The curvature of the energy in N for the spin-1 XXZ model on an open chain of three sites

The bonds ⟨ij⟩ are 1–2, 2–3. H = Σ J [SᵢˣSⱼˣ + SᵢʸSⱼʸ + Δ SᵢᶻSⱼᶻ], in the sector whose total Sᶻ is N below its maximum. With E(N) the lowest eigenvalue, is G = E(N + 1) + E(N − 1) − 2E(N) positive?
  (a) N = 2; J = 2; Δ = 1
  (b) N = 2; J = 2; Δ = −2
  (c) N = 2; J = 2; Δ = 3

Bounds are rounded outwards (lower ones down, upper ones up). Percentages come from the rounded numbers as printed.

(a) Take N = 1. Turn site 2 by π about z, which reverses the sign of the transverse terms (Marshall). Label each site by its number m of steps down from Sᶻ = 1, and write each coefficient as ψ times the root of the product of the binomial coefficients C(2, m). No off-diagonal element is positive, so by Perron–Frobenius some ground state is nonnegative and has every symmetry. Up to the site permutation (1 3), the amplitudes (with their weights) are ψ₁ on 100 (4), ψ₂ on 010 (2). The weight w counts the configurations that share an amplitude, times that product. H is symmetric for the squared norm Σ wψ², and ⟨H⟩ = Σ wψ(Hψ)/Σ wψ². On the amplitudes, H acts as
  (Hψ)₁ = 2ψ₁ − 2ψ₂
  (Hψ)₂ = −4ψ₁
For any positive ψ, the lowest level is a weighted average of the entry-by-entry ratios Hψ/ψ, as the overlap of ψ with that nonnegative ground state shows. So the least ratio is a lower bound (Barta), while ⟨H⟩ is an upper bound. ψ = (1, 2) gives Hψ = (−2, −4), and the ratios are all equal, so E(1) = −2.

Take N = 2. The amplitudes (with their weights) are ψ₁ on 200 (2), ψ₂ on 110 (8), ψ₃ on 101 (4), ψ₄ on 020 (1). Now
  (Hψ)₁ = −4ψ₂
  (Hψ)₂ = −ψ₁ − 2ψ₃ − ψ₄
  (Hψ)₃ = −4ψ₂
  (Hψ)₄ = −8ψ₂ − 4ψ₄
ψ = (2, 3, 2, 12) gives Hψ = (−12, −18, −12, −72), and the ratios are all equal, so E(2) = −6.

Take N = 3. The amplitudes (with their weights) are ψ₁ on 210 (4), ψ₂ on 201 (4), ψ₃ on 120 (4), ψ₄ on 111 (8). Now
  (Hψ)₁ = −2ψ₂ − 2ψ₃
  (Hψ)₂ = −2ψ₁ − 2ψ₂ − 4ψ₄
  (Hψ)₃ = −2ψ₁ − 2ψ₃ − 4ψ₄
  (Hψ)₄ = −2ψ₂ − 2ψ₃
ψ = (2, 3, 3, 2) gives Hψ = (−12, −18, −18, −12), and the ratios are all equal, so E(3) = −6.

Hence G ≥ −6 − 2 − 2·(−6) = 4 and G ≤ −6 − 2 − 2·(−6) = 4. So G > 0, and at any chemical potential μ strictly between −4 and 0, E − μN is lower at N = 2 than at 1 or 3.

(b) Take N = 1. Up to the site permutation (1 3), the amplitudes (with their weights) are ψ₁ on 100 (4), ψ₂ on 010 (2). Now
  (Hψ)₁ = −4ψ₁ − 2ψ₂
  (Hψ)₂ = −4ψ₁
ψ = (15, 11) gives Hψ = (−82, −60), with ratios of about −5.47, −5.45. The least gives E(1) ≥ −82/15 ≥ −5.4667, and ⟨H⟩ = (−4920 − 1320)/(900 + 242) = −3120/571 ≤ −5.4640.

Take N = 2. The amplitudes (with their weights) are ψ₁ on 200 (2), ψ₂ on 110 (8), ψ₃ on 101 (4), ψ₄ on 020 (1). Now
  (Hψ)₁ = −4ψ₂
  (Hψ)₂ = −ψ₁ − 2ψ₃ − ψ₄
  (Hψ)₃ = −4ψ₂
  (Hψ)₄ = −8ψ₂ + 8ψ₄
ψ = (23, 22, 23, 15) gives Hψ = (−88, −84, −88, −56), with ratios of about −3.83, −3.82, −3.83, −3.73. The least gives E(2) ≥ −88/23 ≥ −3.8261, and ⟨H⟩ = (−4048 − 14784 − 8096 − 840)/(1058 + 3872 + 2116 + 225) ≤ −3.8190.

Take N = 3. The amplitudes (with their weights) are ψ₁ on 210 (4), ψ₂ on 201 (4), ψ₃ on 120 (4), ψ₄ on 111 (8). Now
  (Hψ)₁ = −2ψ₂ − 2ψ₃
  (Hψ)₂ = −2ψ₁ + 4ψ₂ − 4ψ₄
  (Hψ)₃ = −2ψ₁ + 4ψ₃ − 4ψ₄
  (Hψ)₄ = −2ψ₂ − 2ψ₃
ψ = (17, 14, 14, 17) gives Hψ = (−56, −46, −46, −56), with ratios of about −3.29, −3.29, −3.29, −3.29. The least gives E(3) ≥ −56/17 ≥ −3.2942, and ⟨H⟩ = (−3808 − 2576 − 2576 − 7616)/(1156 + 784 + 784 + 2312) = −4144/1259 ≤ −3.2915.

Hence G ≥ −3.2942 − 5.4667 − 2·(−3.819) = −1.1229 and G ≤ −3.2915 − 5.464 − 2·(−3.8261) = −1.1033, a range of 1.8% of the uncertified numerical value −1.118. So G < 0, and N = 2 minimizes E − μN at no chemical potential μ.

(c) Take N = 1. Up to the site permutation (1 3), the amplitudes (with their weights) are ψ₁ on 100 (4), ψ₂ on 010 (2). Now
  (Hψ)₁ = 6ψ₁ − 2ψ₂
  (Hψ)₂ = −4ψ₁
ψ = (9, 32) gives Hψ = (−10, −36), with ratios of about −1.11, −1.125. The least gives E(1) ≥ −9/8 = −1.125, and ⟨H⟩ = (−360 − 2304)/(324 + 2048) = −666/593 ≤ −1.1231.

Take N = 2. The amplitudes (with their weights) are ψ₁ on 200 (2), ψ₂ on 110 (8), ψ₃ on 101 (4), ψ₄ on 020 (1). Now
  (Hψ)₁ = −4ψ₂
  (Hψ)₂ = −ψ₁ − 2ψ₃ − ψ₄
  (Hψ)₃ = −4ψ₂
  (Hψ)₄ = −8ψ₂ − 12ψ₄
ψ = (1, 3, 1, 35) gives Hψ = (−12, −38, −12, −444), with ratios of about −12, −12.67, −12, −12.69. The least gives E(2) ≥ −444/35 ≥ −12.6858, and ⟨H⟩ = (−24 − 912 − 48 − 15540)/(2 + 72 + 4 + 1225) ≤ −12.6815.

Take N = 3. The amplitudes (with their weights) are ψ₁ on 210 (4), ψ₂ on 201 (4), ψ₃ on 120 (4), ψ₄ on 111 (8). Now
  (Hψ)₁ = −2ψ₂ − 2ψ₃
  (Hψ)₂ = −2ψ₁ − 6ψ₂ − 4ψ₄
  (Hψ)₃ = −2ψ₁ − 6ψ₃ − 4ψ₄
  (Hψ)₄ = −2ψ₂ − 2ψ₃
ψ = (11, 24, 24, 11) gives Hψ = (−96, −210, −210, −96), with ratios of about −8.73, −8.75, −8.75, −8.73. The least gives E(3) ≥ −35/4 = −8.75, and ⟨H⟩ = (−4224 − 20160 − 20160 − 8448)/(484 + 2304 + 2304 + 968) = −4416/505 ≤ −8.7445.

Hence G ≥ −8.75 − 1.125 − 2·(−12.6815) = 15.488 and G ≤ −8.7445 − 1.1231 − 2·(−12.6858) = 15.504, a range of 0.10% of the numerical value 15.496. So G > 0, and at any chemical potential μ strictly between −11.5565 and 3.9315, E − μN is lower at N = 2 than at 1 or 3.